⁶⁰Zn in the p3/2–f5/2–p1/2–g9/2 shell model with a Gaussian force

⁶⁰Zn is modelled as two protons and two neutrons outside an inert ⁵⁶Ni core, in the finite basis of the orbits 1p3/2, 0f5/2, 1p1/2 and 0g9/2 at ε = 0, 0.8, 1.1 and 3.5 MeV. They interact only through the force v exp(−r₁₂²/(0.6 b)²), for oscillator orbitals of length b, with v = −72, −48, 24 and 120 MeV in triplet-even, singlet-even, triplet-odd and singlet-odd states. Bound the ground-state energy E, the lowest of 4,897 levels.

Bounds are rounded outwards (lower ones down, upper ones up). Gaps come from the printed numbers, and each set of other percentages is rounded to sum to 100%, counting any unlisted rest.

Some diagonal elements of the interaction V, in MeV:
p3/2–p3/2, J = 0…3: −0.98, −0.49, −0.16, −1.24
p3/2–f5/2, J = 1…4: −1.51, −0.55, −0.32, −0.40 (T = 0) and 0.21, 0.02, 0.05, −0.29 (T = 1)
f5/2–f5/2, J = 0…5: −0.84, −0.20, −0.18, −0.39, −0.06, −1.14
Between J = 0 pairs in p3/2, f5/2, p1/2, g9/2, V ≈ [−0.98, −0.47, −0.81, −0.55; −0.47, −0.84, −0.29, −1.23; −0.81, −0.29, −0.41, −0.43; −0.55, −1.23, −0.43, −1.05].

Average over all determinants of protons (p3/2)², neutrons (p3/2)². Pair counts times means of the unrounded V, isospin 0 then 1, are 2.5·(−1.015) + 3.5·(−0.300) for p3/2–p3/2. With Σε = 0, this centroid gives E ≤ −3.58.

H is the sum over 6 pairs of V + (ε₁ + ε₂)/3, whose lowest eigenvalues, with their (J, T), are at least −2.489 (1⁺, 0), −2.035 (0⁺, 1), −1.684 (1⁺, 0) and −1.301 (3⁺, 0). So E ≥ 6·(−2.489) ≥ −14.94. By Yang's bound one pair state holds at most 4·42/(2·44) = 21/11 pairs, so filling the multiplets gives E ≥ (63/11)·(−2.489) + (3/11)·(−2.035) ≥ −14.82.

Minimizing ⟨H⟩ over two-body density matrices that obey necessary conditions gives a lower bound. Coupled to good angular momentum, the matrix has 133 entries. D, Q and G require ⟨O†O⟩ ≥ 0 for O = aa, a†a† and a†a, and T1 and T2 require ⟨O†O + OO†⟩ ≥ 0 for a†a†a† and a†a†a, in blocks labelled by the rank, parity and isospin of O. Where a row's optimum clearly violates a block not yet imposed, one is named.
conditions | blocks, largest size | E ≥ | gap | violated eigenvalue | time
D | 26, 6 | −14.94 | 128% | G(0⁺, 1): −0.48 | 50 ms
DQ | 52, 6 | −14.94 | 128% | G(0⁺, 1): −0.48 | 0.1 s
DG | 58, 9 | −9.10 | 11% | T2(1/2⁻, 1/2): −0.058 | 0.2 s
DQG | 84, 9 | −9.10 | 11% | T2(1/2⁻, 1/2): −0.058 | 0.2 s
+T1 | 130, 34 | −9.10 | 11% | T2(1/2⁻, 1/2): −0.058 | 0.9 s
+T2 | 181, 102 | −8.74 | 3.6% | – | 11 s
From above, Hartree–Fock (0.2 s) gives −6.92 and diagonalization in the better parity sector (2,533 states, 80 ms) gives −8.56. So −8.74 ≤ E ≤ −8.56 MeV, with the lower bound from the +T2 row, whose own certificate isn't printed. Gaps to that upper bound are shares of 4.98 MeV, the trial state's gain below the centroid.

In the trial state, the DQG certificate's squares make up its gap of 0.54 MeV (D 55%, G 45%). Of its 32 G blocks, these matter most. Listed, from unrounded values, are the lowest eigenvalue at the DQ optimum, the MeV lost if the block is dropped, its squares' value in the trial state, and the main transitions in its leading square.
block | eigenvalue | loss | value | transitions
(1⁺, 0) | −0.44 | 1.8 | 0.06 | 95% g9/2→g9/2
(0⁺, 1) | −0.48 | 0.87 | 0.003 | 60% g9/2→g9/2, 21% f5/2→f5/2, 12% p3/2→p3/2
(3⁻, 0) | −0.04 | 0.054 | 0.03 | 96% g9/2→p3/2
(2⁺, 0) | −0.20 | 0.043 | 0.05 | 49% f5/2→p1/2, 38% f5/2→p3/2, 9% p1/2→f5/2
(3⁺, 0) | −0.09 | 0.014 | 0.02 | 70% g9/2→g9/2, 26% f5/2→f5/2
(5⁻, 0) | −0.03 | 0.0099 | 0.02 | 52% g9/2→p1/2, 42% g9/2→p3/2
(7⁻, 0) | −0.02 | 0.0078 | 0.01 | 83% g9/2→f5/2, 17% f5/2→g9/2
(2⁺, 1) | −0.45 | 0.0053 | 0.04 | 49% p1/2→p3/2, 20% p3/2→p3/2, 10% p3/2→p1/2

The orbits' occupations (uncertified), and the number of pairs in the fullest J = 0 isotriplet, with I the total spin:
optimum | p3/2 | f5/2 | p1/2 | g9/2 | pairs | ⟨I²⟩
DQ | 2.19 | 0.65 | 0.89 | 0.27 | <0.001 | −30.6
DQG | 2.65 | 0.35 | 0.90 | 0.10 | 1.09 | 0.01
+T1 | 2.65 | 0.35 | 0.90 | 0.10 | 1.09 | 0.01
+T2 | 2.88 | 0.22 | 0.82 | 0.07 | 1.48 | 0.2
Hartree–Fock | 3.12 | 0.03 | 0.85 | 0 | 1.05 | 8.1
diagonalization | 2.98 | 0.14 | 0.83 | 0.05 | 1.60 | 0

The lowest level of each of these spins, with the same H, has these two lower bounds and upper bound:
I | DQG | +T2 | E ≤
0 | −9.10 | −8.66 | −8.56
2 | −8.96 | −8.54 | −7.57
4 | −8.30 | −7.82 | −5.64
6 | −7.06 | −6.59 | −3.69
8 | −5.27 | −4.87 | −2.14
10 | −2.97 | −2.67 | 0.78
Above the I = 0 level, I = 2 lies at 0.02 to 1.09, I = 4 lies at 0.74 to 3.02 and I = 6 lies at 1.97 to 4.97 MeV, and I = 8 and 10 lie above it too.